Five spins coupled to two boson modes

X and Z are Pauli matrices, a string is a product of them, and a₁ and a₂ annihilate bosons. Enclose the lowest eigenvalue E₀ of
  (a) H = −Z₁Z₄ − 4X₁ − X₂ − X₃ − 3X₄ − X₅ + 2a₁†a₁ + (a₁ + a₁†)(2Z₂ + Z₃ + Z₅) + a₂†a₂ + (a₂ + a₂†)(Z₃ + Z₄ + 2Z₅)
  (b) H = −2Z₁Z₄ − X₁ − 4X₂ − 3X₃ − 4X₄ − 2X₅ + a₁†a₁ + (a₁ + a₁†)(Z₂ + 2Z₃ + 2Z₅) + 4a₂†a₂ + (a₂ + a₂†)(−Z₃ + Z₄ + Z₅)
  (c) H = −2Z₁Z₄ − 4X₁ − 2X₂ − 3X₃ − 2X₄ − 3X₅ + 4a₁†a₁ + (a₁ + a₁†)(Z₂ + Z₃ + Z₅) + a₂†a₂ + (a₂ + a₂†)(Z₃ + Z₄ − Z₅)

Bounds are rounded outwards (lower ones down, upper ones up). Percentages come from the rounded numbers as printed.

(a) A mode of frequency ω that couples to a spin operator Q has ωa†a + (a + a†)Q = ω(a + Q/ω)†(a + Q/ω) − Q²/ω. The first term is nonnegative, and is dropped. Here Q²/ω is
  (2Z₂ + Z₃ + Z₅)²/2 = 3 + 2Z₂Z₃ + 2Z₂Z₅ + Z₃Z₅, for a₁
  (Z₃ + Z₄ + 2Z₅)²/1 = 6 + 2Z₃Z₄ + 4Z₃Z₅ + 4Z₄Z₅, for a₂
so H ≥ −9 + K, with K = −Z₁Z₄ − 4X₁ − X₂ − X₃ − 3X₄ − X₅ − 2Z₂Z₃ − 2Z₂Z₅ − 5Z₃Z₅ − 2Z₃Z₄ − 4Z₄Z₅. On any set of mutually anticommuting strings P, Σ⟨P⟩² ≤ 1, because the operator Σ⟨P⟩P has the mean Σ⟨P⟩² and squares to that same number. These inequalities can be added with weights. The weighted sets
  2 × {X₂, Z₂Z₃}
  4 × {Z₁Z₄, X₁}
  2 × {X₄, Z₃Z₄}
  1 × {X₂, Z₂Z₅}
  1 × {X₅, Z₂Z₅}
  3 × {X₃, Z₃Z₅}
  2 × {X₅, Z₃Z₅}
  4 × {X₄, Z₄Z₅}
add up to 4⟨Z₁Z₄⟩² + 4⟨X₁⟩² + 3⟨X₂⟩² + 3⟨X₃⟩² + 6⟨X₄⟩² + 3⟨X₅⟩² + 2⟨Z₂Z₃⟩² + 2⟨Z₂Z₅⟩² + 5⟨Z₃Z₅⟩² + 2⟨Z₃Z₄⟩² + 4⟨Z₄Z₅⟩² ≤ 19. By Cauchy–Schwarz, with each squared coupling divided by its coefficient in that sum,
  ⟨K⟩² ≤ 19·(1/4 + 16/4 + 1/3 + 1/3 + 9/6 + 1/3 + 4/2 + 4/2 + 25/5 + 4/2 + 16/4) = 1653/4,
so E₀ ≥ −9 − √1653/2 ≥ −29.3286.

For an upper bound, give the spins (⟨Z⟩, ⟨X⟩) = (−0.28, 0.96), (−1, 0), (−1, 0), (−0.96, 0.28), (−1, 0), so that ⟨Q⟩ is −4 for a₁ and −3.96 for a₂. A coherent state with a = −⟨Q⟩/ω adds −⟨Q⟩²/ω, and ⟨H⟩ = −(−0.28)·(−0.96) − 4·0.96 − 3·0.28 − 0.5·16 − 15.6816 = −28.6304.

Hence −29.3286 ≤ E₀ ≤ −28.6304, a gap of 2.4% of the trial energy's depth below the mean over all spin states with no bosons (at 0).

(b) Here Q²/ω is
  (Z₂ + 2Z₃ + 2Z₅)²/1 = 9 + 4Z₂Z₃ + 4Z₂Z₅ + 8Z₃Z₅, for a₁
  (−Z₃ + Z₄ + Z₅)²/4 = 3/4 − (1/2)Z₃Z₄ − (1/2)Z₃Z₅ + (1/2)Z₄Z₅, for a₂
so H ≥ −39/4 + K, with K = −2Z₁Z₄ − X₁ − 4X₂ − 3X₃ − 4X₄ − 2X₅ − 4Z₂Z₃ − 4Z₂Z₅ − (15/2)Z₃Z₅ + (1/2)Z₃Z₄ − (1/2)Z₄Z₅. The weighted sets
  4 × {X₂, Z₂Z₃}
  1 × {Z₁Z₄, X₁}
  2 × {Z₁Z₄, X₄}
  1 × {X₄, Z₃Z₄}
  3 × {X₂, Z₂Z₅}
  1 × {X₅, Z₂Z₅}
  5 × {X₃, Z₃Z₅}
  2 × {X₅, Z₃Z₅}
  1 × {X₄, Z₄Z₅}
add up to 3⟨Z₁Z₄⟩² + ⟨X₁⟩² + 7⟨X₂⟩² + 5⟨X₃⟩² + 4⟨X₄⟩² + 3⟨X₅⟩² + 4⟨Z₂Z₃⟩² + 4⟨Z₂Z₅⟩² + 7⟨Z₃Z₅⟩² + ⟨Z₃Z₄⟩² + ⟨Z₄Z₅⟩² ≤ 20. By Cauchy–Schwarz,
  ⟨K⟩² ≤ 20·(4/3 + 1 + 16/7 + 9/5 + 16/4 + 4/3 + 16/4 + 16/4 + (225/4)/7 + (1/4)/1 + (1/4)/1) = 11881/21,
so E₀ ≥ −39/4 − 109√21/21 ≥ −33.5358.

For an upper bound, give the spins (⟨Z⟩, ⟨X⟩) = (0.6, 0.8), (0.96, 0.28), (0.96, 0.28), (0.28, 0.96), (1, 0), so that ⟨Q⟩ is 4.88 for a₁ and 0.32 for a₂. Then ⟨H⟩ = −2·0.6·0.28 − 0.8 − 4·0.28 − 3·0.28 − 4·0.96 − 23.8144 − 0.25·0.1024 = −30.776.

Hence −33.5358 ≤ E₀ ≤ −30.776, a gap of 9.0% of the trial energy's depth below the mean over all spin states with no bosons (at 0).

(c) Here Q²/ω is
  (Z₂ + Z₃ + Z₅)²/4 = 3/4 + (1/2)Z₂Z₃ + (1/2)Z₂Z₅ + (1/2)Z₃Z₅, for a₁
  (Z₃ + Z₄ − Z₅)²/1 = 3 + 2Z₃Z₄ − 2Z₃Z₅ − 2Z₄Z₅, for a₂
so H ≥ −15/4 + K, with K = −2Z₁Z₄ − 4X₁ − 2X₂ − 3X₃ − 2X₄ − 3X₅ − (1/2)Z₂Z₃ − (1/2)Z₂Z₅ + (3/2)Z₃Z₅ − 2Z₃Z₄ + 2Z₄Z₅. The weighted sets
  1 × {X₂, Z₂Z₃}
  4 × {Z₁Z₄, X₁}
  3 × {X₃, Z₃Z₄}
  1 × {X₂, Z₂Z₅}
  2 × {X₅, Z₃Z₅}
  2 × {X₄, Z₄Z₅}
  1 × {X₅, Z₄Z₅}
add up to 4⟨Z₁Z₄⟩² + 4⟨X₁⟩² + 2⟨X₂⟩² + 3⟨X₃⟩² + 2⟨X₄⟩² + 3⟨X₅⟩² + ⟨Z₂Z₃⟩² + ⟨Z₂Z₅⟩² + 2⟨Z₃Z₅⟩² + 3⟨Z₃Z₄⟩² + 3⟨Z₄Z₅⟩² ≤ 14. By Cauchy–Schwarz,
  ⟨K⟩² ≤ 14·(4/4 + 16/4 + 4/2 + 9/3 + 4/2 + 9/3 + (1/4)/1 + (1/4)/1 + (9/4)/2 + 4/3 + 4/3) = 3241/12,
so E₀ ≥ −20.1843.

For an upper bound, give the spins (⟨Z⟩, ⟨X⟩) = (−0.28, 0.96), (0, 1), (−0.8, 0.6), (−0.96, 0.28), (0.8, 0.6), so that ⟨Q⟩ is 0 for a₁ and −2.56 for a₂. Then ⟨H⟩ = −2·(−0.28)·(−0.96) − 4·0.96 − 2 − 3·0.6 − 2·0.28 − 3·0.6 − 6.5536 = −17.0912.

Hence −20.1843 ≤ E₀ ≤ −17.0912, a gap of 18% of the trial energy's depth below the mean over all spin states with no bosons (at 0).